Raising a lower bound a few operators at a time: 11 electrons in 8 orbitals of the radical cation of oxamide

C₂H₄N₂O₂⁺, the radical cation of oxamide (SMILES NC(=O)C(N)=O, with its heavy atoms numbered from the left). It lies in the xy plane. Bond lengths in Å: N1–C2 1.29; C2–O3, C4–O6 1.18; C2–C4 1.79; N5–H9 1.02. We keep 11 electrons in 8 localized ROHF/6-31G orbitals of the doublet, and freeze the other 34. Filled in the mean field: 1 = σ(N5–H9), 2 = sp(O3), 3 = π(C2–O3), 4 = π(C4–O6), 5 = πz(C2–O3). Half filled: 6 = sp(C2) − p(O3) + sp(C4) + p(O6). Empty: 7 = πz*(N1–C2–O3), 8 = σ*(N5–H9).

Let a_p and b_p remove an up and a down electron from orbital p, and E_pq = a_p†a_q + b_p†b_q. Then H = Σ h_pq E_pq + ½ Σ (pq|rs) (E_pq E_rs − δ_qr E_ps) is defined by these rounded integrals, with h_pq = h_qp and (pq|rs) = (qp|rs) = (rs|pq). Any others are set to zero. That can drop small repulsion integrals, apart from their mean field, which we add to h. With that and the rounding, this H is only a model of the active space. Energies are in millihartree.
h11 = −3600, h22 = −5308, h33 = −4672, h44 = −3535, h55 = −4856, h66 = −3862, h77 = −3656, h88 = −2467, h12 = 2, h13 = 35, h14 = −82, h16 = 60, h18 = −265, h24 = −23, h26 = 19, h28 = −16, h34 = 22, h36 = 541, h38 = −38, h46 = 413, h48 = 22, h57 = −532, h68 = −57
(11|11) = 769, (11|22) = 165, (11|33) = 187, (11|44) = 239, (11|55) = 167, (11|66) = 217, (11|77) = 165, (11|88) = 674, (22|22) = 890, (22|33) = 540, (22|44) = 194, (22|55) = 653, (22|66) = 384, (22|77) = 414, (22|88) = 157, (33|33) = 535, (33|44) = 270, (33|55) = 527, (33|66) = 393, (33|77) = 443, (33|88) = 177, (44|44) = 535, (44|55) = 215, (44|66) = 393, (44|77) = 252, (44|88) = 221, (55|55) = 655, (55|66) = 370, (55|77) = 470, (55|88) = 158, (66|66) = 395, (66|77) = 338, (66|88) = 203, (77|77) = 530, (77|88) = 157, (88|88) = 669
(16|16) = 6, (18|18) = 164, (23|23) = 56, (24|24) = 4, (25|25) = 85, (26|26) = 42, (27|27) = 34, (34|34) = 32, (35|35) = 24, (36|36) = 128, (37|37) = 16, (46|46) = 128, (56|56) = 12, (57|57) = 119, (67|67) = 10, (68|68) = 4
(11|12) = 4, (11|13) = 17, (11|14) = −6, (11|16) = 29, (11|18) = 65, (11|23) = 9, (11|24) = 4, (11|26) = −10, (11|34) = −14, (11|36) = 27, (11|38) = −12, (11|46) = −11, (11|48) = 11, (11|68) = −17, (22|14) = 5, (22|16) = −6, (22|18) = 20, (22|23) = 9, (22|26) = 10, (22|28) = 7, (22|34) = 44, (22|36) = −204, (22|38) = 4, (22|46) = −94, (22|48) = −4, (22|57) = 185, (22|68) = 11, (33|13) = −5, (33|14) = 7, (33|16) = −10, (33|18) = 25, (33|23) = −8, (33|26) = 6, (33|36) = −92, (33|38) = 12, (33|46) = −90, (33|48) = −7, (33|57) = 54, (33|68) = 15, (44|13) = −10, (44|16) = −22, (44|18) = 22, (44|26) = −11, (44|36) = 90, (44|38) = 7, (44|46) = 92, (44|57) = −24, (44|68) = 9, (55|14) = 6, (55|16) = −7, (55|18) = 20, (55|26) = 5, (55|28) = 4, (55|34) = 19, (55|36) = −142, (55|38) = 8, (55|46) = −90, (55|48) = −6, (55|57) = 125, (55|68) = 12, (66|13) = −7, (66|16) = −15, (66|18) = 25, (66|26) = −4, (66|34) = 6, (66|36) = −10, (66|38) = 8, (66|46) = 10, (66|48) = −4, (66|57) = 26, (66|68) = 11, (77|13) = −4, (77|14) = 6, (77|16) = −8, (77|18) = 19, (77|34) = −25, (77|36) = −18, (77|38) = 15, (77|46) = −76, (77|48) = −8, (77|57) = −32, (77|68) = 15, (88|13) = 17, (88|14) = −7, (88|16) = 29, (88|18) = −5, (88|23) = 8, (88|26) = −9, (88|34) = −12, (88|36) = 24, (88|38) = −15, (88|46) = −9, (88|48) = 13, (88|68) = −21
(13|18) = −4, (13|36) = −4, (14|18) = 5, (14|34) = −5, (14|46) = −11, (16|18) = −6, (16|36) = −4, (18|34) = −5, (18|38) = 9, (18|46) = −9, (18|48) = −6, (18|68) = 15, (23|24) = 14, (23|26) = −46, (23|36) = 6, (24|26) = −13, (24|36) = 4, (25|27) = 51, (25|35) = −6, (25|37) = −5, (26|34) = 4, (26|36) = −13, (26|57) = 6, (27|37) = −6, (34|36) = −38, (34|46) = 38, (34|57) = 32, (35|47) = 5, (35|56) = −11, (35|67) = −11, (36|38) = 4, (36|46) = 35, (36|57) = −88, (37|45) = 4, (37|47) = −4, (37|56) = −10, (37|67) = 4, (38|57) = −5, (45|56) = −4, (46|48) = 4, (46|57) = −9, (47|67) = −5

E₀ is the lowest energy of this finite-basis H for 11 electrons with total spin 1/2. ⟨H⟩ is linear in the moments γ_pq = ⟨E_pq⟩ and Γ(pq|rs) = ⟨E_pq E_rs⟩ − δ_qr γ_ps, the spin-free one- and two-electron reduced density matrices (RDMs). As H is real, we can take the state to be real, with γ_pq = γ_qp and Γ(pq|rs) = Γ(rs|pq) = Γ(qp|sr). Minimizing ⟨H⟩ over all values of the moments that meet a chosen set of necessary conditions is a semidefinite program, and gives a lower bound (the variational 2-RDM method, or bootstrap).

Our operators are the excitations E_pq, the triplet excitations M_pq = √6 b_p†a_q, the singlet pairs S_pq = b_q a_p + b_p a_q, the triplet pairs T_pq = √6 a_q a_p, the hole pairs S† and T†, and c_p = √2 a_p and c†. The square roots only clear fractions. Averaging a state over all directions of its spin leaves γ and Γ unchanged, so we always do so, for trial states too. Then γ and Γ determine the averages of our operators' products. Normal ordering gives
⟨E_pq†E_rs⟩ = δ_pr γ_qs + Γ(qp|rs)
⟨M_pq†M_rs⟩ = 3δ_pr γ_qs − Γ(qp|rs) − 2Γ(qs|rp)

The N-representability conditions that we impose are:
- Sum rules, two for the number of electrons and one for the total spin: Σ γ_pp = 11, Σ_r Γ(pq|rr) = 10γ_pq and Σ Γ(pq|qp) = −40.
- Box bounds: 0 ≤ γ_pp ≤ 2, 0 ≤ Γ(pp|qq) ≤ 4, and any other γ is within ±1 and Γ within ±2.
- ⟨A†A⟩ ≥ 0 for each single operator A above.
- The square O†O has ⟨O†O⟩ ≥ 0 for every real combination O of the operators in a chosen basis, so that their moment matrix ⟨A†B⟩ is positive semidefinite. It has a block for each type of operator, and the constant 1 counts as type E. Complete blocks give the P (S, T), Q (S†, T†) and G (E, M) conditions.

This H is small enough to diagonalize, so we do that first. To make a trial state, we take the main kets of the exact lowest state, and optimize and round their amplitudes. This trial state, which we don't normalize, gives an upper bound. In its kets, pq creates the singlet pair a_p†b_q† + a_q†b_p†, pp creates a_p†b_p†, and a lone p creates a_p†.
ψ = 200|11 22 33 44 55 6⟩ − 20|11 22 33 44 77 6⟩ − 17|11 22 44 57 66 3⟩ − 17|22 33 44 55 88 6⟩ − 7|11 22 33 44 57 6⟩ − 7|11 22 44 66 77 3⟩ − 3|11 22 33 57 66 4⟩ + 3|11 22 35 44 66 7⟩ − 3|11 22 44 55 77 6⟩ − 3|11 33 44 55 77 6⟩ + 2|22 33 44 55 88 1⟩ + 2|22 33 44 77 88 6⟩ + |13 22 44 55 88 6⟩ − |14 22 33 55 88 6⟩ + |22 44 57 66 88 3⟩
Its energy is U ≈ −29038.160, and its correlation energy, counted from its first ket, is 42. The orbitals hold 1.99, 2.00, 1.98, 2.00, 1.96, 1.02, 0.04 and 0.01 electrons. By the gap we mean U minus the lower bound, and by a gain or loss a rise or fall of the lower bound. We also solve with complete blocks beforehand, and use that bound and E₀ to judge our progress and decide when to stop.

We start from 128 operators, and add 9 by a quick search that, after each solve, takes the candidate with the highest estimated gain per operator. That gives this basis:
Complete blocks: S, S†, T, T†
Block E: E11, E36, E46, E55, E57, E63, E75, E77, E88
The bound is then −29051.90.

At each step we look for single operators or small groups that would rule out the current minimizer, and shortlist them, mainly by cheap estimates that use ψ. We try each candidate by solving again, and keep the one that raises the bound most per operator. Those that we show or work through are picked afterwards: the winner, and a sample that favours large gains and violations. Choices are made before rounding, and ties or very near ties are broken arbitrarily. Gains, losses and computed bounds follow from the rounded gaps, so a very small gain or loss shows as zero. Moments, matrix entries, weights and other diagnostics are each rounded from unrounded values, so they can disagree in the last digits, or show as zero when small. Numbers are computed in floating point unless they are called proved. Proved bounds are rounded outwards, and the windows between them come from the printed numbers, as do percentages. By the minimizer we mean the optimal moments, taken near their analytic centre if they aren't unique.

In tables, O combines the new operators, and perhaps some already in the basis, so that its square has a negative average at the minimizer.

Steps 1 to 3, showing only what we keep:
step | gap | add | O | ⟨O†O⟩ | in ψ | gain
1 | 13.74 | E33 | E88 + 0.9 E11 − 0.9 E33 − 0.8 E77 | −0.10 | 0.029 | 2.59
2 | 11.15 | E66 | E88 + 0.7 E11 − 0.6 E66 − 0.5 E77 − 0.4 E33 | −0.026 | 0.024 | 1.32
3 | 9.83 | E18, E81 | E18 + 0.6 E66 − 0.5 E77 − 0.3 E55 + 0.1 E81 | −0.094 | 0.0057 | 1.66

If a square averages to −v at the minimizer, forcing it up to zero should raise the bound by about kv²/2, where k is its stiffness. A new operator often gains more than that, since it allows other squares too. One extra solve gives the stiffness of every square: 1/k = gᵀ(∇²Φ)⁻¹g, where g is the gradient of that average with respect to the independent moments, and Φ = −μ Σ log det is the interior-point solver's barrier, summed over the blocks and scalar inequalities, at the central path's point with μ = gap/200.

Step 4. The gap is 8.17. We try 30 candidates, and show 8.
(a) The minimizer has Γ(57|68) = 0.12 (0.00 in ψ; coefficient 0 in ⟨H⟩) and Γ(18|86) = −0.0021 (0.0008 in ψ; coefficient 30 in ⟨H⟩, counting every term with this moment). For A = E18, B = E68, C = E81 and D = E75,
⟨A†A⟩ = γ88 + Γ(18|81) = 0.0176
⟨A†B⟩ = Γ(18|86) = −0.0021, ⟨B†B⟩ = γ88 + Γ(68|86) = 0.0139
⟨A†C⟩ = Γ(18|18) = −0.182, ⟨B†C⟩ = Γ(18|68) = −0.020, ⟨C†C⟩ = γ11 + Γ(18|81) = 1.98
⟨A†D⟩ = Γ(18|57) = 0.016, ⟨B†D⟩ = Γ(57|68) = 0.123, ⟨C†D⟩ = Γ(18|75) = 0.00, ⟨D†D⟩ = γ55 + Γ(57|75) = 1.97
So O = A + 0.6B + 0.1C − 0.05D has ⟨O†O⟩ = −0.0030, against 0.0082 in ψ.
Adding E68 would give the enlarged matrix the lowest eigenvalue −0.010, whose eigenvector's square has stiffness 970, which suggests a gain of 0.05. It gains 0.17.
(b) The minimizer has Γ(18|46) = 0.08 (0.00 in ψ; coefficient −18 in ⟨H⟩). For A = E18, B = E64 and C = E81,
⟨A†A⟩ = γ88 + Γ(18|81) = 0.0176
⟨A†B⟩ = Γ(18|46) = 0.083, ⟨B†B⟩ = γ44 + Γ(46|64) = 0.96
⟨A†C⟩ = Γ(18|18) = −0.182, ⟨B†C⟩ = Γ(18|64) = −0.01, ⟨C†C⟩ = γ11 + Γ(18|81) = 1.98
So O = A − 0.1B + 0.1C has ⟨O†O⟩ = −0.0058, against 0.011 in ψ.
Adding E64 would give eigenvalue −0.017 and stiffness 2100, so we expect 0.30. It gains 0.83.
Gains from other candidates: E14 → 0.21; E26 → 0.44; E38 → 0.75; E83 → 0.69; M55, M68 and M77 → 0.22; M55 and M77 → 0.12.
We keep E64.

The dual solution is a certificate: it writes ⟨H⟩ as the bound plus nonnegative terms, such as weighted squares. A term's slack is its value in ψ, so the slacks add up to the gap and show where the bound, or ψ, falls short. In a tight certificate, an operator's square can therefore have a large weight only if the operator nearly annihilates ψ. A certificate's split into squares isn't unique, so squares that we quote in different places can come from different splits.

Step 5. The gap is 7.34. We try 30 candidates, and show 7.
Slack in each block or other part of the certificate, leaving out any that rounds to zero: single operators 0.1, E 1.4, S 1.2, S† 2.0, T 1.0, T† 1.6.
The minimizer has Γ(88|88) = 0.019 (0.015 in ψ) and Γ(11|88) = 0.005 (0.000 in ψ). For A = M11 and B = M88,
⟨A†A⟩ = 3γ11 − 3Γ(11|11) = 0
⟨A†B⟩ = −Γ(11|88) − 2Γ(18|81) = −0.0049, ⟨B†B⟩ = 3γ88 − 3Γ(88|88) = 0
So O = A + B has ⟨O†O⟩ = −0.010, against 0.0006 in ψ.
Adding M11 and M88 would give eigenvalue −0.0049 and stiffness 11000, so we expect 0.13. They gain 0.30.
Other candidates:
add | lowest eigenvector of the enlarged matrix | eigenvalue −v | eigenvector's square in ψ | k | kv²/2 | gain
E23 | 0.7 E23 − 0.5 E88 − 0.4 E11 + 0.3 E77 + … | −0.0058 | 0.0015 | 3500 | 0.06 | 0.33
E32 | 0.6 E88 + 0.5 E11 − 0.4 E77 − 0.3 E32 + … | −0.0019 | 0.0030 | 8100 | 0.01 | 0.08
E38 | 0.8 E38 − 0.4 E57 + 0.3 E77 − 0.2 E66 + … | −0.053 | 0.0089 | 550 | 0.77 | 0.73
E48 | 0.8 E48 − 0.4 E57 + 0.3 E66 − 0.3 E77 + … | −0.026 | 0.0024 | 140 | 0.05 | 0.20
E83 | 0.9 E57 − 0.3 E36 − 0.3 E77 − 0.07 E83 + … | −0.0093 | 0.013 | 5700 | 0.25 | 0.68
E86 | 0.8 E57 − 0.4 E36 − 0.2 E77 − 0.1 E86 + … | −0.016 | 0.018 | 1100 | 0.14 | 0.44
We keep E38, which moves an electron from σ*(N5–H9) to π(C2–O3). Since E38 takes an electron from the nearly empty σ*(N5–H9), it nearly annihilates ψ, and its square averages to only 0.0001 there. The new certificate has E38 in the square of E88 − 0.99 E18 − 0.85 E77 + 0.8 E11 − 0.74 E38 + …, with weight 13, and its cross terms with E38 supply −15 of the coefficient −24 of Γ(11|38) in ⟨H⟩.

Step 6. The gap is 6.61. We try 31 candidates, and show 9.
The minimizer has Γ(26|88) = 0.025 (0.000 in ψ; coefficient −18 in ⟨H⟩), Γ(26|77) = −0.024 (0.000 in ψ; coefficient 0 in ⟨H⟩), Γ(77|88) = 0.030 (0.000 in ψ), γ66 = 1.032, γ77 = 0.05, γ88 = 0.018, Γ(26|62) = −1.030, Γ(77|77) = 0.04 and Γ(88|88) = 0.018. For O = E26 − 0.6 E88 + 0.4 E77,
⟨O†O⟩ = [γ66 + Γ(26|62)] + 0.36[γ88 + Γ(88|88)] + 0.16[γ77 + Γ(77|77)] − 1.2Γ(26|88) + 0.8Γ(26|77) − 0.48Γ(77|88) = 0.002 + 0.013 + 0.014 − 0.030 − 0.019 − 0.014 = −0.034, against 0.021 in ψ.
Adding E26 would give eigenvalue −0.029 and stiffness 770, so we expect 0.32. It gains 0.52.
Other candidates:
add | eigenvector | −v | in ψ | k | kv²/2 | gain
E21 | 0.5 E21 + 0.5 E88 + 0.4 E11 − 0.3 E77 + … | −0.0011 | 0.0019 | 11000 | 0.01 | 0.04
E24 | 0.6 E24 + 0.4 E57 − 0.4 E88 + 0.4 E38 + … | −0.0017 | 0.0019 | 5500 | 0.01 | 0.07
E48 | 0.8 E48 − 0.4 E77 + 0.4 E66 − 0.2 E55 + … | −0.035 | 0.0039 | 160 | 0.10 | 0.24
E62 | 0.5 E88 − 0.5 E57 + 0.5 E11 − 0.03 E62 + … | −0.0011 | 0.0034 | 60000 | 0.04 | 0.20
E68 | 0.7 E68 − 0.3 E57 + 0.3 E77 + 0.3 E18 + … | −0.017 | 0.012 | 430 | 0.06 | 0.44
E83 | 0.8 E57 − 0.4 E46 − 0.3 E36 − 0.04 E83 + … | −0.0035 | 0.0064 | 14000 | 0.09 | 0.31
M28, M68, M77 | 0.7 M68 + 0.6 M28 + 0.3 M77 | −0.035 | 0.016 | 170 | 0.10 | 0.19
M55, M77 | 0.8 M77 + 0.6 M55 | −0.025 | 0.0024 | 620 | 0.19 | 0.20
We keep E26. Since E26 puts an electron into the nearly full sp(O3), it nearly annihilates ψ, and its square averages to only 0.0002 there. The new certificate has E26 in the square of E57 − 0.92 E36 − 0.49 E11 + 0.28 E26 + …, with weight 67, and its cross terms with E26 supply −18 of the coefficient −20 of Γ(11|26) in ⟨H⟩.

Step 7. The gap is 6.09. We try 29 candidates, and show 9.
Terms with most slack, taking at most one from each block: the square of E57 − 0.5 E36 − 0.42 E77 + 0.32 E88 + … with weight 154 has 0.7; the square of S56† − 0.56 S45† + 0.54 S35† + 0.45 S47† + … with weight 21 has 0.5; the square of S67 + 0.37 S37 − 0.27 S47 + 0.14 S78 + … with weight 15 has 0.5.
(a) The minimizer has Γ(18|86) = −0.003 (0.001 in ψ; coefficient 30 in ⟨H⟩) and Γ(18|46) = 0.030 (0.000 in ψ; coefficient −18 in ⟨H⟩). For A = E18, B = E68, C = E81 and D = E64,
⟨A†A⟩ = γ88 + Γ(18|81) = 0.0174
⟨A†B⟩ = Γ(18|86) = −0.0031, ⟨B†B⟩ = γ88 + Γ(68|86) = 0.0129
⟨A†C⟩ = Γ(18|18) = −0.179, ⟨B†C⟩ = Γ(18|68) = −0.022, ⟨C†C⟩ = γ11 + Γ(18|81) = 1.98
⟨A†D⟩ = Γ(18|46) = 0.030, ⟨B†D⟩ = γ48 + Γ(46|68) = 0.041, ⟨C†D⟩ = Γ(18|64) = 0.00, ⟨D†D⟩ = γ44 + Γ(46|64) = 0.97
So O = A + 0.5B + 0.1C − 0.05D has ⟨O†O⟩ = −0.0033, against 0.0049 in ψ.
Adding E68 would give eigenvalue −0.014 and stiffness 440, so we expect 0.04. It gains 0.36.
(b) The minimizer has Γ(48|77) = 0.030 (0.000 in ψ; coefficient −16 in ⟨H⟩). For A = E48 and B = E77,
⟨A†A⟩ = γ88 + Γ(48|84) = 0.0064
⟨A†B⟩ = Γ(48|77) = 0.0304, ⟨B†B⟩ = γ77 + Γ(77|77) = 0.085
So O = A − 0.3B has ⟨O†O⟩ = −0.0042, against 0.0059 in ψ.
Adding E48 would give eigenvalue −0.038 and stiffness 150, so we expect 0.11. It gains 0.22.
(c) The minimizer has Γ(77|77) = 0.037 (0.023 in ψ), Γ(57|75) = 0.024 (0.018 in ψ; coefficient 119 in ⟨H⟩), γ55 = 1.952, γ77 = 0.048, Γ(55|55) = 1.931 and Γ(55|77) = 0.024. For O = M77 + 0.8 M55,
⟨O†O⟩ = [3γ77 − 3Γ(77|77)] + 0.64[3γ55 − 3Γ(55|55)] − 1.6[Γ(55|77) + 2Γ(57|75)] = 0.033 + 0.040 − 0.115 = −0.042, against 0.0044 in ψ.
Adding M55 and M77 would give eigenvalue −0.025 and stiffness 650, so we expect 0.20. They gain 0.19.
Gains from other candidates: E21 → 0.01; E22 → 0.12; E23 → 0.02; E28 → 0.00; E34 → 0.21; E83 → 0.29.
We keep E68.

Step 8. The gap is 5.73. We try 29 candidates, and show 7.
add | eigenvector | −v | in ψ | k | kv²/2 | gain
E16 | 0.5 E16 + 0.4 E57 − 0.4 E77 + 0.4 E88 + … | −0.0071 | 0.0053 | 1100 | 0.03 | 0.25
E28 | 0.7 E28 − 0.6 E68 + 0.3 E38 − 0.2 E57 + … | −0.0049 | 0.0034 | 490 | 0.01 | 0.01
E41 | 0.6 E41 − 0.4 E88 + 0.4 E38 − 0.3 E68 + … | −0.0017 | 0.0025 | 5600 | 0.01 | 0.05
E48 | 0.8 E48 − 0.4 E77 + 0.4 E66 − 0.2 E55 + … | −0.046 | 0.0048 | 130 | 0.14 | 0.21
E83 | 0.8 E57 − 0.4 E46 − 0.3 E18 − 0.04 E83 + … | −0.0029 | 0.0052 | 18000 | 0.08 | 0.29
E84 | 0.6 E57 + 0.5 E38 + 0.4 E36 − 0.03 E84 + … | −0.0018 | 0.0043 | 4400 | 0.01 | 0.06
M55, M77 | 0.8 M77 + 0.6 M55 | −0.025 | 0.0026 | 660 | 0.21 | 0.26
We keep E83, which moves an electron from π(C2–O3) to σ*(N5–H9).

Step 9. The gap is 5.44. We try 27 candidates, and show 10.
Slack by part: single operators 0.1, E 1.4, S 1.0, S† 1.6, T 0.5, T† 0.8.
add | eigenvector | −v | in ψ | k | kv²/2 | gain
E16 | 0.5 E16 + 0.5 E57 − 0.4 E77 + 0.3 E88 + … | −0.0079 | 0.0049 | 850 | 0.03 | 0.24
E32 | 0.6 E18 − 0.5 E88 − 0.3 E11 + 0.2 E32 + … | −0.0015 | 0.0035 | 3300 | <0.01 | 0.03
E34 | 0.7 E57 + 0.3 E34 − 0.3 E18 − 0.2 E88 + … | −0.0032 | 0.0038 | 8800 | 0.05 | 0.23
E47, E67 | 0.8 E47 − 0.6 E67 | −0.017 | 0.0044 | 750 | 0.11 | 0.10
E47, E67, E87 | 0.7 E47 − 0.6 E67 + 0.4 E87 | −0.030 | 0.011 | 360 | 0.16 | 0.17
E48 | 0.7 E48 + 0.4 E66 − 0.4 E77 − 0.2 E55 + … | −0.051 | 0.0047 | 130 | 0.17 | 0.23
E84 | 0.7 E57 + 0.4 E36 + 0.4 E38 − 0.04 E84 + … | −0.0025 | 0.0046 | 3000 | 0.01 | 0.06
M11, M88 | 0.7 M11 + 0.7 M88 | −0.0032 | 0.00029 | 16000 | 0.08 | 0.17
M46, M55, M77 | 0.7 M77 + 0.5 M55 + 0.5 M46 | −0.034 | 0.0044 | 290 | 0.17 | 0.29
M55, M77 | 0.8 M77 + 0.6 M55 | −0.020 | 0.0024 | 650 | 0.13 | 0.21
We keep E16. The new certificate has E16 in the square of E88 + 0.94 E11 − 0.61 E77 + 0.17 E16 + …, with weight 102, and its cross terms with E16 supply 35 of the coefficient 58 of Γ(16|88) in ⟨H⟩.

Step 10. The gap is 5.20. We try 28 candidates, and show 9.
(a) The minimizer has Γ(77|77) = 0.036 (0.023 in ψ), Γ(57|75) = 0.023 (0.018 in ψ; coefficient 119 in ⟨H⟩), γ55 = 1.952, γ77 = 0.048, Γ(55|55) = 1.931 and Γ(55|77) = 0.023. For O = M77 + 0.8 M55,
⟨O†O⟩ = [3γ77 − 3Γ(77|77)] + 0.64[3γ55 − 3Γ(55|55)] − 1.6[Γ(55|77) + 2Γ(57|75)] = 0.036 + 0.040 − 0.110 = −0.034, against 0.0044 in ψ.
Adding M55 and M77 would give eigenvalue −0.023 and stiffness 660, so we expect 0.17. They gain 0.26.
(b) The minimizer has Γ(48|66) = −0.05 (0.00 in ψ; coefficient −8 in ⟨H⟩) and Γ(48|77) = 0.04 (0.00 in ψ; coefficient −16 in ⟨H⟩). For A = E48, B = E66, C = E77 and D = E55,
⟨A†A⟩ = γ88 + Γ(48|84) = 0.004
⟨A†B⟩ = Γ(48|66) = −0.055, ⟨B†B⟩ = γ66 + Γ(66|66) = 1.09
⟨A†C⟩ = Γ(48|77) = 0.037, ⟨B†C⟩ = Γ(66|77) = 0.062, ⟨C†C⟩ = γ77 + Γ(77|77) = 0.08
⟨A†D⟩ = Γ(48|55) = −0.011, ⟨B†D⟩ = Γ(55|66) = 1.99, ⟨C†D⟩ = Γ(55|77) = 0.02, ⟨D†D⟩ = γ55 + Γ(55|55) = 3.88
So O = A + 0.6B − 0.5C − 0.3D has ⟨O†O⟩ = −0.078, against 0.0050 in ψ.
Adding E48 would give eigenvalue −0.051 and stiffness 140, so we expect 0.18. It gains 0.28.
(c) The minimizer has Γ(47|76) = 0.020 (0.001 in ψ; coefficient −10 in ⟨H⟩), Γ(47|74) = −0.046 and Γ(67|76) = −0.041. For O = E47 − 0.9 E67,
⟨O†O⟩ = [γ77 + Γ(47|74)] + 0.81[γ77 + Γ(67|76)] − 1.8Γ(47|76) = 0.002 + 0.006 − 0.036 = −0.028, against 0.0085 in ψ.
Adding E47 and E67 would give eigenvalue −0.016 and stiffness 750, so we expect 0.10. They gain 0.09, though neither helps alone.
Gains from other candidates: E13 → 0.11; E14 → 0.13; E28 → 0.01; E34 → 0.19; E43 → 0.11; E86 → 0.17.
We keep E48, which moves an electron from σ*(N5–H9) to π(C4–O6).

Step 11. The gap is 4.92. We try 26 candidates, and show 9.
add | eigenvector | −v | in ψ | k | kv²/2 | gain
E14 | 0.8 E57 + 0.4 E14 − 0.3 E36 − 0.2 E88 + … | −0.0038 | 0.0041 | 4600 | 0.03 | 0.10
E23 | 0.7 E23 − 0.5 E88 − 0.3 E11 + 0.3 E77 + … | −0.0048 | 0.0023 | 1800 | 0.02 | 0.03
E28 | 0.7 E28 − 0.6 E68 + 0.2 E38 + 0.1 E48 + … | −0.013 | 0.0036 | 220 | 0.02 | 0.01
E34 | 0.7 E57 − 0.4 E18 + 0.3 E34 − 0.2 E88 + … | −0.0025 | 0.0032 | 12000 | 0.04 | 0.18
E61 | 0.6 E36 − 0.4 E26 + 0.4 E68 + 0.03 E61 + … | −0.00069 | 0.0050 | 9200 | <0.01 | 0.01
E84 | 0.7 E18 − 0.4 E46 + 0.3 E57 − 0.014 E84 + … | −0.00039 | 0.0024 | 49000 | <0.01 | 0.04
E86 | 0.8 E57 − 0.4 E36 − 0.3 E18 − 0.05 E86 + … | −0.0027 | 0.0044 | 7900 | 0.03 | 0.13
M26, M88 | 0.7 M88 + 0.7 M26 | −0.024 | 0.0003 | 53 | 0.02 | 0.00
M55, M77 | 0.8 M77 + 0.6 M55 | −0.024 | 0.0025 | 670 | 0.19 | 0.24
We keep E34, which moves an electron from π(C4–O6) to π(C2–O3).

Step 12. The gap is 4.74. We try 25 candidates, and show 7.
add | eigenvector | −v | in ψ | k | kv²/2 | gain
1 | 0.6 E57 − 0.3 E36 + 0.2 E55 − 0.7 + … | −0.00067 | 0.0011 | 230000 | 0.05 | 0.21
E14 | 0.7 E57 − 0.4 E36 + 0.4 E14 − 0.2 E88 + … | −0.0032 | 0.0035 | 5200 | 0.03 | 0.09
E24 | 0.5 E38 + 0.4 E24 − 0.4 E68 − 0.3 E88 + … | −0.00051 | 0.0025 | 4000 | <0.01 | 0.01
E31 | 0.8 E57 + 0.4 E31 + 0.3 E38 − 0.2 E77 + … | −0.0034 | 0.0042 | 3200 | 0.02 | 0.04
E44 | 0.6 E57 − 0.5 E44 + 0.3 E33 − 0.3 E36 + … | −0.0047 | 0.0010 | 6200 | 0.07 | 0.22
M46, M55, M77 | 0.7 M77 + 0.5 M55 + 0.5 M46 | −0.039 | 0.0036 | 320 | 0.24 | 0.36
M55, M77 | 0.8 M77 + 0.6 M55 | −0.025 | 0.0025 | 620 | 0.19 | 0.26
We keep E44, which counts the electrons in π(C4–O6).

Step 13. The gap is 4.52. We try 25 candidates, and show 8.
Terms with most slack: the square of E57 − 0.54 E36 − 0.27 E77 − 0.19 E63 + … with weight 188 has 0.6; the square of S56† + 0.75 S35† − 0.49 S45† − 0.27 S37† + … with weight 16 has 0.5; the square of S67 + 0.34 S37 − 0.25 S47 − 0.07 S35 + … with weight 14 has 0.43.
(a) The minimizer has Γ(77|77) = 0.035 (0.023 in ψ) and Γ(47|76) = 0.015 (0.001 in ψ; coefficient −10 in ⟨H⟩). For A = M77, B = M55 and C = M46,
⟨A†A⟩ = 3γ77 − 3Γ(77|77) = 0.033
⟨A†B⟩ = −Γ(55|77) − 2Γ(57|75) = −0.072, ⟨B†B⟩ = 3γ55 − 3Γ(55|55) = 0.06
⟨A†C⟩ = −Γ(46|77) − 2Γ(47|76) = −0.026, ⟨B†C⟩ = −2Γ(45|56) − Γ(46|55) = 0.00, ⟨C†C⟩ = 3γ66 − 2Γ(44|66) − Γ(46|64) = 0.00
So O = A + 0.7B + 0.6C has ⟨O†O⟩ = −0.070, against 0.0076 in ψ.
Adding M46, M55 and M77 would give eigenvalue −0.036 and stiffness 400, so we expect 0.26. They gain 0.68.
(b) The minimizer has Γ(77|77) = 0.035 (0.023 in ψ), Γ(57|75) = 0.024 (0.018 in ψ; coefficient 119 in ⟨H⟩), γ55 = 1.954, γ77 = 0.046, Γ(55|55) = 1.933 and Γ(55|77) = 0.024. For O = M77 + 0.8 M55,
⟨O†O⟩ = [3γ77 − 3Γ(77|77)] + 0.64[3γ55 − 3Γ(55|55)] − 1.6[Γ(55|77) + 2Γ(57|75)] = 0.033 + 0.040 − 0.115 = −0.042, against 0.0044 in ψ.
Adding M55 and M77 would give eigenvalue −0.026 and stiffness 870, so we expect 0.29. They gain 0.58.
Gains from other candidates: E22 → 0.14; E23 → 0.03; E28 → 0.00; E35, E47 and E67 → 0.08; E47 and E67 → 0.06; E86 → 0.13.
We keep M55 and M77. The sum M55 + M77 is √6 times the spin-lowering operator of πz(C2–O3) and πz*(N1–C2–O3) together, whose spins largely cancel: its square averages to 0.0026 in ψ, against 0.059 for M55 alone. The new certificate has M55 in the square of M77 + 0.9 M55, with weight 33.

Step 14. The gap is 3.94. We try 33 candidates, and show 4.
Gains from some candidates: E35, E47 and E67 → 0.10; E86 → 0.09; M46 → 0.10; M88 → 0.05.
A larger group can help where its members can't. So when progress is slow, we may also add many of a block's operators at once, and repeatedly drop those that the certificate needs least. Of the groups along the way that are small enough for one step (never over 14) and keep over 15% of the gain that the pruning starts with, we take the one that gains most per operator. Blocks that are hardly violated or lack fewer than four operators are left out. A dash means that the operators added gain too little to be worth pruning, or that pruning left no such group.
block | lowest eigenvalue if complete | missing operators | gain from all | group left by pruning | its gain | per operator
E | −0.020 | 43 | 0.77 | 1, E13, E14, E22, E35, E67, E84, E86 | 0.29 | 0.036
M | −0.044 | 62 | 1.11 | M57, M63, M75 | 0.23 | 0.077
We keep M46.

Step 15. The gap is 3.84. We try 38 candidates, and show 12.
Slack by part: single operators 0.04, E 1.19, M 0.09, S 0.72, S† 1.26, T 0.09, T† 0.45.
(a) The minimizer has Γ(28|86) = 0.006 (0.000 in ψ; coefficient 0 in ⟨H⟩) and Γ(38|86) = 0.007 (0.000 in ψ; coefficient 0 in ⟨H⟩). For A = E28, B = E68 and C = E38,
⟨A†A⟩ = γ88 + Γ(28|82) = 0
⟨A†B⟩ = Γ(28|86) = 0.006, ⟨B†B⟩ = γ88 + Γ(68|86) = 0.005
⟨A†C⟩ = Γ(28|83) = −0.004, ⟨B†C⟩ = Γ(38|86) = 0.007, ⟨C†C⟩ = γ88 + Γ(38|83) = 0.012
So O = A − 0.8B + 0.5C has ⟨O†O⟩ = −0.013, against 0.0047 in ψ.
Adding E28 would give eigenvalue −0.0074 and stiffness 280, so we expect 0.01. It gains 0.00. The new minimizer satisfies this square mainly by moving Γ(28|86) from 0.0058 to −0.0007.
(b) The minimizer has Γ(38|86) = 0.007 (0.000 in ψ; coefficient 0 in ⟨H⟩) and Γ(68|86) = −0.0107 (−0.0072 in ψ; coefficient 4 in ⟨H⟩). For A = E41, B = E68 and C = E38,
⟨A†A⟩ = γ11 + Γ(14|41) = 0.0014
⟨A†B⟩ = Γ(14|68) = 0.0017, ⟨B†B⟩ = γ88 + Γ(68|86) = 0.0048
⟨A†C⟩ = Γ(14|38) = −0.0018, ⟨B†C⟩ = Γ(38|86) = 0.0066, ⟨C†C⟩ = γ88 + Γ(38|83) = 0.012
So O = A − B + 0.6C has ⟨O†O⟩ = −0.0030, against 0.0078 in ψ.
Adding E41 would give eigenvalue −0.0024 and stiffness 3500, so we expect 0.01. It gains 0.04.
Gains from other candidates: E13 → 0.05; E86 → 0.09; M11 → 0.01; M18, M57 and M81 → 0.06; M18, M63 and M81 → 0.02; M23 → 0.01; M33 → 0.11; M37, M65 and M73 → 0.00; M57 → 0.05; M88 → 0.04.
We keep M33, which flips the spin in π(C2–O3). The new certificate has M33 in the square of M77 + 0.97 M55 + 0.18 M33 + 0.08 M46, with weight 33.

Step 16. The gap is 3.73. We try 39 candidates, and show 8.
add | eigenvector | −v | in ψ | k | kv²/2 | gain
E28 | 0.7 E28 − 0.6 E68 + 0.3 E38 + 0.1 E55 + … | −0.0078 | 0.0026 | 280 | 0.01 | 0.01
E35, E58, E67 | 0.7 E67 + 0.5 E58 − 0.5 E35 | −0.011 | 0.0014 | 380 | 0.02 | 0.04
E58, E67 | 0.9 E58 + 0.5 E67 | −0.0039 | 0.0033 | 250 | <0.01 | 0.00
E58, E78 | 0.7 E58 + 0.7 E78 | −0.0045 | 0.0073 | 480 | <0.01 | 0.01
E86 | 0.7 E57 − 0.5 E18 − 0.4 E36 − 0.03 E86 + … | −0.0010 | 0.0021 | 22000 | 0.01 | 0.09
M43 | 0.6 M77 + 0.6 M55 − 0.5 M43 + 0.2 M33 + … | −0.00058 | 0.0016 | 2300 | <0.01 | 0.00
M57 | 0.8 M77 + 0.6 M55 + 0.1 M57 + 0.1 M46 + … | −0.00075 | 0.0026 | 43000 | 0.01 | 0.04
M88 | 0.8 M88 − 0.5 M77 − 0.4 M55 + 0.2 M33 + … | −0.022 | 0.0035 | 380 | 0.09 | 0.04
We keep E86.

Step 17. The gap is 3.64. We try 32 candidates, and show 4.
Gains from some candidates: the constant → 0.06; E28 → 0.00; E43 → 0.03; M88 → 0.03.
We again try pruning whole blocks.
block | lowest eigenvalue if complete | missing operators | gain from all | group left by pruning | its gain | per operator
E | −0.015 | 42 | 0.66 | 1, E13, E14, E22, E35, E37, E67, E84 | 0.32 | 0.040
M | −0.036 | 60 | 0.88 | M11, M57, M63, M66, M75, M88 | 0.29 | 0.048
We keep the constant.

Step 18. The gap is 3.58. We try 42 candidates, and show 10.
(a) The minimizer has Γ(78|87) = −0.015 (0.000 in ψ; coefficient 0 in ⟨H⟩) and Γ(55|88) = 0.019 (0.029 in ψ). For A = M88, B = M55 and C = M77,
⟨A†A⟩ = 3γ88 − 3Γ(88|88) = 0
⟨A†B⟩ = −Γ(55|88) − 2Γ(58|85) = 0.012, ⟨B†B⟩ = 3γ55 − 3Γ(55|55) = 0.070
⟨A†C⟩ = −Γ(77|88) − 2Γ(78|87) = 0.015, ⟨B†C⟩ = −Γ(55|77) − 2Γ(57|75) = −0.063, ⟨C†C⟩ = 3γ77 − 3Γ(77|77) = 0.057
So O = A − 0.7B − 0.7C has ⟨O†O⟩ = −0.037, against 0.0013 in ψ.
Adding M88 would give eigenvalue −0.022 and stiffness 380, so we expect 0.09. It gains 0.04.
(b) The minimizer has γ57 = −0.070 (−0.054 in ψ; coefficient −1064 in ⟨H⟩) and Γ(77|77) = 0.029 (0.023 in ψ). For A = M77, B = M57, C = M55 and D = M75,
⟨A†A⟩ = 3γ77 − 3Γ(77|77) = 0.0573
⟨A†B⟩ = −3Γ(57|77) = −0.0494, ⟨B†B⟩ = 3γ77 − 2Γ(55|77) − Γ(57|75) = 0.0787
⟨A†C⟩ = −Γ(55|77) − 2Γ(57|75) = −0.0626, ⟨B†C⟩ = 3γ57 − 3Γ(55|57) = 0.0448, ⟨C†C⟩ = 3γ55 − 3Γ(55|55) = 0.0700
⟨A†D⟩ = 3γ57 − 3Γ(57|77) = −0.258, ⟨B†D⟩ = −3Γ(57|57) = 0.616, ⟨C†D⟩ = −3Γ(55|57) = 0.253, ⟨D†D⟩ = 3γ55 − 2Γ(55|77) − Γ(57|75) = 5.79
So O = A + 0.7B + 0.6C − 0.06D has ⟨O†O⟩ = −0.0037, against 0.0033 in ψ.
Adding M57 and M75 would give eigenvalue −0.0026 and stiffness 8100, so we expect 0.03. They gain 0.10, and separately they gain 0.04 and 0.01.
Gains from other candidates: E13 → 0.05; E35, E51 and E78 → 0.01; E35 and E67 → 0.04; M11 → 0.03; M18, M57 and M75 → 0.10; M18 and M81 → 0.03; M22 → 0.01; M26 → 0.01.
We keep M57 and M75. To see why M57 and M75 go together, note that M57|11 22 33 44 77 6⟩ = −M75|11 22 33 44 55 6⟩. These kets have amplitudes −20 and 200 in ψ, so they cancel in M57 − 0.1 M75. Its square averages to 0.0078 in ψ, against 0.066 for M57 alone. The new certificate has M75 in the square of M77 + 0.81 M55 + 0.48 M57 − 0.04 M75 + …, with weight 34.

Step 19. The gap is 3.48. We try 43 candidates, and show 7.
Gains from some candidates: E13 → 0.04; E14 → 0.03; E43 → 0.03; E84 → 0.04; M18 → 0.00; M37, M51 and M65 → 0.00; M88 → 0.03.
We again try pruning whole blocks.
block | lowest eigenvalue if complete | missing operators | gain from all | group left by pruning | its gain | per operator
E | −0.014 | 41 | 0.57 | E13, E14, E22, E35, E37, E67, E84 | 0.25 | 0.036
M | −0.032 | 58 | 0.97 | M11, M27, M63, M66, M72, M73, M88 | 0.32 | 0.046
We keep M11, M27, M63, M66, M72, M73 and M88.
Along the way we also measured M11, M27 and M88 together, which would have gained 0.14. That is more per operator than our choice, but we passed them over for gaining too little in all.

With 28 operators added, the bound is −29041.32 and the gap is 3.16. We stop here to keep the program small.

To judge what completing one block would gain, we can add up kv²/2 over the negative eigenvectors that it would have at the last minimizer:
block | lowest eigenvalue | Σ kv²/2 | gain
E | −0.018 | 0.11 | 0.73
M | −0.054 | 0.11 | 0.65
Completing every block, which gives all of P, Q and G, would leave a gap of 1.935. Adding the T1 and T2 conditions as well, ⟨O†O + OO†⟩ ≥ 0 for every cubic O, would leave 0.867.

To see which of the first 18 choices still matter, we take each out of the final basis in turn:
operators | gain when added | loss if removed now
E33 | 2.59 | 0.06
E66 | 1.32 | 0.10
E18, E81 | 1.66 | 2.49
E64 | 0.83 | 1.04
E38 | 0.73 | 0.42
E26 | 0.52 | 0.66
E68 | 0.36 | 0.19
E83 | 0.29 | 0.27
E16 | 0.24 | 0.24
E48 | 0.28 | 0.10
E34 | 0.18 | 0.21
E44 | 0.22 | 0.19
M55, M77 | 0.58 | 0.71
M46 | 0.10 | 0.09
M33 | 0.11 | 0.04
E86 | 0.09 | 0.12
1 | 0.06 | 0.18
M57, M75 | 0.10 | 0.17

The sum-of-squares certificate for the conditions that we chose, rounded to rational numbers and verified in exact arithmetic, proves E₀ ≥ −29041.33. These are some of its main squares:
weight | operator | slack
461 | E18 + 0.09 E11 + 0.09 E81 − 0.19 + … | 0.24
298 | E88 + E11 + 0.39 E44 − 2.98 + … | 0.17
217 | E57 − 0.55 E36 − 0.24 E44 + 0.34 + … | 0.40
149 | S88 − 0.21 S18 + 0.08 S11 − 0.05 S68 + … | 0.07
102 | S11† + 0.09 S88† + 0.07 S13† + 0.03 S18† + … | 0.06
39 | M57 + 0.74 M77 + 0.33 M55 − 0.09 M75 + … | 0.13
Note that E18|22 33 44 55 88 6⟩ = E81|11 22 33 44 55 6⟩. These kets have amplitudes −17 and 200 in ψ, so they cancel in E18 + 0.085 E81. Its square averages to 0.00030 in ψ, against 0.014 for E18 alone.

With the trial state, we have proved −29041.33 ≤ E₀ ≤ −29038.15, a window of 3.18, or 7.6% of ψ's correlation energy. Our earlier diagonalization gave E₀ ≈ −29038.95, so the lower bound is off by 2.38 and the upper by 0.80.